Boundary terms in a cluster bound for the Hubbard model on the Shastry–Sutherland lattice at n = 1

Spin-½ electrons move on an infinite two-dimensional lattice with sites A, B, C and D in each cell. Each cell's bonds, with the far end's cell offset in brackets, are of two types:
  α (sides): A–B, A–C, B–D, C–D, B–A(1,0), D–C(1,0), C–A(0,1), D–B(0,1)
  β (dimers): A–D, B–C(1,−1)
Each site has five bonds.

  H = −Σ_bonds t T_ij + Σ_sites U d_i,

with T_ij = Σ_σ (c†_iσ c_jσ + h.c.), n_i = n_i↑ + n_i↓ and d_i = n_i↑ n_i↓. Here t = 1 and U = 10. There is n = 1 electron per site, and e is the ground-state energy per site.

Take the cluster A00 B00 C00 D00 B01 C10, with sites numbered 1 to 6 in that order. Sites are named by position, so B10 is site B of cell (1,0). Which equalities between the means of equivalent operators raise its lower bound on e most, once the weights of H's own terms are optimized?

Bounds are rounded outwards (lower ones down, upper ones up). Gaps and percentages come from the printed numbers.

Averaging a ground state over the lattice's symmetries keeps its energy and gives equivalent terms equal means. All sites are equivalent. So if a cluster operator h has the same total coefficient, for each type of term, as one cell of H − μ Σ n_i, then 4e − 4μ = ⟨h⟩, which is at least the lowest level λ of h over all sectors of particle number and Sᶻ. Each bound has its own best μ, and a cluster's means refer to a mixture of the lowest states of h with the right density. The cluster has the bonds α 12 13 24 34 45 46, β 14 56. Equal weights give
  h = −(4/3)(T_12 + T_13 + T_24 + T_34 + T_45 + T_46) − (T_14 + T_56) + (20/3)(d_1 + d_2 + d_3 + d_4 + d_5 + d_6) − μ[(2/3)(n_1 + n_2 + n_3 + n_4 + n_5 + n_6)],
and e ≥ −0.8989 at μ ≈ 6.64. The largest sector has 400 states. Some of the means that should agree are (uncertified)
  d_1 0.073, d_2 0.048, d_4 0.102, d_5 0.069;
  T_12 0.858, T_24 0.526, T_45 0.880;
  T_14 0.203, T_56 0.081;
  n_1 0.987, n_2 0.976, n_4 0.981, n_5 1.040.
The optimized weights, at μ = 5.76, round to
  h = −1.5(T_12 + T_13)/2 − 3.87(T_24 + T_34)/2 − 2.63(T_45 + T_46)/2 − 1.77 T_14 − 0.23 T_56 + 4.57 d_1 + 7.54(d_2 + d_3)/2 + 25.21 d_4 + 2.68(d_5 + d_6)/2 − 2.88 n_1 − 5.65(n_2 + n_3)/2 − 13.08 n_4 − 1.43(n_5 + n_6)/2.
With 0, 1, 2, … electrons the lowest levels are about 0.00, −14.35, −20.08, −22.59, −24.40, −25.56, −25.836, −25.789, −25.05, −24.22, −21.92, −19.30, −6.08. The proved minimum gives e ≥ [−25.8361 + 5.76 × 4]/4 ≥ −0.6991. A separate certificate, not shown, has less rounded coefficients, and its own minimum over all particle numbers gives −0.6990.

Upper bounds come from trial states. Uncorrelated sites, filled at random so as to minimize just the on-site terms, have energy 0. A Hartree–Fock state (local spins up to 0.46, hardly any net spin) gives e ≤ −0.3894. Separate strips holding 13/15 of the bonds, in matrix-product states of bond dimension 120, give e ≤ −0.3943. A gap is the distance from a lower bound to −0.3943, relative to the energy 0.3943 gained over the uncorrelated sites.

If operators F and G are equivalent in the lattice, a multiple of F − G may be added to h, and the best one forces ⟨F⟩ = ⟨G⟩. Below, operators are averaged over the permutations generated by (5 6) and (2 3). We write S_i for the spin at i, X_ij = Σ_σ (c†_iσ c_jσ + h.c.) n_i,−σ, Y_ij = Σ_σ (c†_iσ c_jσ + h.c.)(n_i,−σ − n_j,−σ)² and S_ij = ½ c†_i σ c_j + h.c. (σ being the Pauli matrices). For the five types of operator whose means disagree most, among simple ones on up to three orbitals, imposing just the most violated relation gives
  S_2·S_14 − S_4·S_56, with mean 0.195: e ≥ −0.6778;
  S_1·S_23 − S_4·S_23, with mean 0.157: e ≥ −0.6923;
  Y_12 − Y_45, with mean 0.096: e ≥ −0.6778;
  n_5 S_4·S_6 − n_4 S_1·S_2, with mean 0.072: e ≥ −0.6952;
  n_2 S_3·S_4 − n_2 S_1·S_3, with mean 0.068: e ≥ −0.6960.
Each step below makes such trials and keeps the best, reoptimizing all coefficients. An arrow is a translation, and ~ another symmetry.
step | F | G | their sites | ⟨F⟩, ⟨G⟩ before | both after | lower bound | its rise as a share of the starting gap
1 | S_2·S_14 | S_4·S_56 | B00 A00 D00 ~ D00 B01 C10 | −0.027, −0.222 | −0.052 | −0.6778 | 7.0%
2 | S_5·S_6 | S_1·S_4 | B01 C10 ~ A00 D00 | 0.101, 0.023 | 0.028 | −0.6730 | 1.6%
3 | S_1·S_24 | S_4·S_12 | A00 B00 D00 ~ D00 A00 B00 | −0.049, −0.092 | −0.066 | −0.6647 | 2.7%
4 | S_1·S_23 | S_4·S_23 | A00 B00 C00 ~ D00 B00 C00 | −0.018, −0.131 | −0.092 | −0.6607 | 1.3%
5 | X_21 | X_45 | B00 A00 ~ D00 B01 | 0.298, 0.276 | 0.279 | −0.6594 | 0.4%
6 | n_4 T_56 | n_2 T_14 | D00 B01 C10 ~ B00 A00 D00 | 0.286, 0.270 | 0.291 | −0.6582 | 0.4%
7 | S_1·S_2 | S_4·S_5 | A00 B00 ~ D00 B01 | −0.198, −0.233 | −0.229 | −0.6573 | 0.3%
8 | d_4 T_12 | d_5 T_46 | D00 A00 B00 ~ B01 D00 C10 | 0.019, 0.004 | 0.015 | −0.6540 | 1.1%
9 | d_2 T_13 | d_2 T_34 | B00 A00 C00 ~ B00 C00 D00 | 0.049, 0.037 | 0.041 | −0.6534 | 0.2%

At step 3 the largest mismatch, 0.106 between S_1·S_23 and S_4·S_23, would have gained 0.0036, against 0.0083 for the one kept.

Optimizing the weights of H's terms imposes 9 relations and gives −0.6990. Whole families, with P_ij = c†_i↑ c†_i↓ c_j↓ c_j↑ + h.c. and R_kij = c†_k↑ c†_k↓ (c_i↓ c_j↑ + c_j↓ c_i↑) + h.c., add to that:
family | more relations | lower bound | share of that gap closed
+ S_k·S_ij | 5 | −0.6645 | 11%
+ Y_ij | 3 | −0.6773 | 7.1%
+ d_k S_i·S_j | 5 | −0.6823 | 5.5%
+ n_i d_j | 7 | −0.6856 | 4.4%
+ n_i n_j | 3 | −0.6865 | 4.1%
+ X_ij | 7 | −0.6886 | 3.4%
+ d_k T_ij | 5 | −0.6932 | 1.9%
+ n_k S_i·S_j | 5 | −0.6932 | 1.9%
+ R_kij | 5 | −0.6933 | 1.9%
+ n_k T_ij | 5 | −0.6945 | 1.5%
+ S_i·S_j | 3 | −0.6947 | 1.4%
+ n_k n_i n_j | 2 | −0.6948 | 1.4%
+ P_ij | 3 | −0.6959 | 1.0%
+ d_i d_j | 3 | −0.6979 | 0.4%
+ the families on up to two orbitals together | 29 | −0.6607 | 13%
+ the families on up to three orbitals together | 61 | −0.6382 | 20%
The first eight families' largest mismatches at the optimized weights are S_2·S_14 −0.027 against S_4·S_56 −0.222; Y_12 0.552 against Y_45 0.456; d_5 S_4·S_6 0.002 against d_4 S_1·S_2 −0.016; n_1 d_4 0.062 against n_5 d_6 0.047; n_1 n_4 0.987 against n_5 n_6 0.957; X_24 0.319 against X_21 0.283; d_4 T_23 −0.044 against d_1 T_23 −0.060; n_5 S_4·S_6 −0.223 against n_4 S_1·S_2 −0.295.
The last row took 13 s from a warm start, and the nine chosen relations reach 75% of its gain over their starting point.

The gap 0.2439 of the best bound splits among the terms of H by the difference of their uncertified means:
term | coefficient per site | mean in the bound | in the best trial state | part of the gap
d_i | 10 | 0.069 | 0.035 | −0.340
T_ij on α bonds | −2 | 0.573 | 0.347 | 0.452
T_ij on β bonds | −0.5 | 0.368 | 0.104 | 0.132

Result: −0.6382 ≤ e ≤ −0.3943, a gap of 62%. The lower bound comes from adding the families on up to three orbitals together, by a separate certificate that is not shown. The best mean-field energy found, −0.3894, is too high by 0.0049 to 0.2488.